¹⁰¹Zr in the d5/2–s1/2–d3/2–g7/2 shell model with a surface delta force

¹⁰¹Zr is modelled as eleven neutrons outside an inert ⁹⁰Zr core, in the finite basis of the orbits 1d5/2, 2s1/2, 1d3/2 and 0g7/2 at ε = 0, 1.2, 2 and 2.2 MeV. They interact only through the surface delta force −4πA δ(Ω₁₂), with all radial integrals set to 1 and A = 0.2 MeV. Bound the ground-state energy E, the lowest of 15,666 levels.

After allowing for any numerical error, bounds are rounded outwards (lower ones down, upper ones up). Gaps come from the printed numbers.

Some diagonal elements of the interaction V, in MeV:
s1/2–s1/2, J = 0: −0.20
s1/2–d3/2, J = 1, 2: 0, −0.16
s1/2–g7/2, J = 3, 4: 0, −0.18
d3/2–d3/2, J = 0, 2: −0.40, −0.08
d3/2–g7/2, J = 2…5: −0.41, 0, −0.13, 0
g7/2–g7/2, J = 0, 2, 4, 6: −0.80, −0.19, −0.09, −0.05
Between J = 0 pairs in d5/2, s1/2, d3/2, g7/2, V ≈ [−0.60, −0.35, −0.49, −0.69; −0.35, −0.20, −0.28, −0.40; −0.49, −0.28, −0.40, −0.57; −0.69, −0.40, −0.57, −0.80].

Average over all determinants of (d5/2)⁶ (s1/2)² (d3/2)³. Pair counts times means of the unrounded V are 15·(−0.120) for d5/2–d5/2, 12·(−0.100) for d5/2–s1/2, 18·(−0.100) for d5/2–d3/2, 1·(−0.200) for s1/2–s1/2, 6·(−0.100) for s1/2–d3/2 and 3·(−0.133) for d3/2–d3/2. With Σε = 8.4, this centroid gives E ≤ 2.41.

H is the sum over 55 pairs of V + (ε₁ + ε₂)/10, whose lowest eigenvalues are at least −1.740 (J = 0), −1.059 (J = 2), −0.526 (J = 4) and −0.087 (J = 6). So E ≥ 55·(−1.740) ≥ −95.70. By Sasaki's bound one pair state holds at most (11 − 1)/2 = 5 pairs, so filling the multiplets gives E ≥ 5·(−1.740) + 25·(−1.059) + 25·(−0.526) ≥ −48.33.

Minimizing ⟨H⟩ over two-body density matrices that obey necessary conditions gives a lower bound. Coupled to good angular momentum, the matrix has 94 entries. D, Q and G require ⟨O†O⟩ ≥ 0 for O = aa, a†a† and a†a, and T1 and T2 require ⟨O†O + OO†⟩ ≥ 0 for a†a†a† and a†a†a, in blocks labelled by the rank of O. Where a row's optimum clearly violates a block not yet imposed, one is named.
conditions | blocks, largest size | E ≥ | gap | violated eigenvalue | time
D | 7, 8 | −95.68 | 7810% | G(1): −6.5 | 30 ms
DQ | 14, 8 | −59.46 | 4890% | G(1): −3.5 | 60 ms
DG | 15, 13 | 0.22 | 77% | Q(0): −0.20 | 90 ms
DQG | 22, 13 | 0.44 | 59% | T2(3/2): −0.046 | 0.1 s
+T1 | 31, 28 | 0.44 | 59% | T2(5/2): −0.029 | 0.3 s
+T2 | 41, 89 | 0.54 | 51% | – | 2 s
From above, Hartree–Fock (0.2 s) gives 2.14 and diagonalization (15,666 states, 2 s) gives 1.17. So 0.54 ≤ E ≤ 1.17 MeV, with the lower bound from the +T2 row, whose own certificate isn't printed. Gaps to that upper bound are shares of 1.24 MeV, the trial state's gain below the centroid.

In the trial state, the DQG certificate's squares make up its gap of 0.73 MeV (G 92%, Q 8%, D under 1%). Of its 8 G blocks, these matter most. Listed, from unrounded values, are the lowest eigenvalue at the DQ optimum, the MeV lost if the block is dropped, its squares' value in the trial state, and the main transitions in its leading square.
block | eigenvalue | loss | value | transitions
(1) | −3.50 | 3.5 | 0.15 | 94% d5/2→d5/2
(3) | −3.50 | 1.7 | 0.22 | 44% s1/2→d5/2, 28% d5/2→d5/2, 10% d5/2→s1/2
(5) | −3.50 | 0.12 | 0.12 | 38% g7/2→g7/2, 38% g7/2→d3/2, 20% d3/2→g7/2
(4) | −3.50 | 0.063 | 0.06 | 35% d3/2→d5/2, 28% g7/2→d5/2, 23% g7/2→s1/2
(2) | −3.50 | 0.060 | 0.10 | 27% g7/2→d5/2, 18% g7/2→d3/2, 17% d3/2→d5/2

The orbits' occupations (uncertified), and the number of pairs in the fullest J = 0 state, with I the total spin:
optimum | d5/2 | s1/2 | d3/2 | g7/2 | pairs | ⟨I²⟩
DQ | 3.92 | 1.08 | 2.00 | 4.00 | 36.08 | −625.7
DQG | 5.74 | 1.73 | 1.64 | 1.90 | 1.88 | 0.1
+T1 | 5.74 | 1.72 | 1.64 | 1.90 | 1.90 | 0.05
+T2 | 5.76 | 1.72 | 1.55 | 1.96 | 1.89 | 0.3
Hartree–Fock | 5.99 | 1.97 | 1.71 | 1.33 | 1.00 | 11.0
diagonalization | 5.81 | 1.77 | 1.85 | 1.57 | 1.33 | 3.8
The +T2 optimum is still no state, as an odd number of nucleons has ⟨I²⟩ ≥ 3/4.

With ⟨H⟩ ≤ 1.17 added, the last rung proves that the lowest state has, on average, 5.00 to 6.00 nucleons in d5/2, 0.66 to 2.00 in s1/2, 0.16 to 3.09 in d3/2 and 0.43 to 3.59 in g7/2.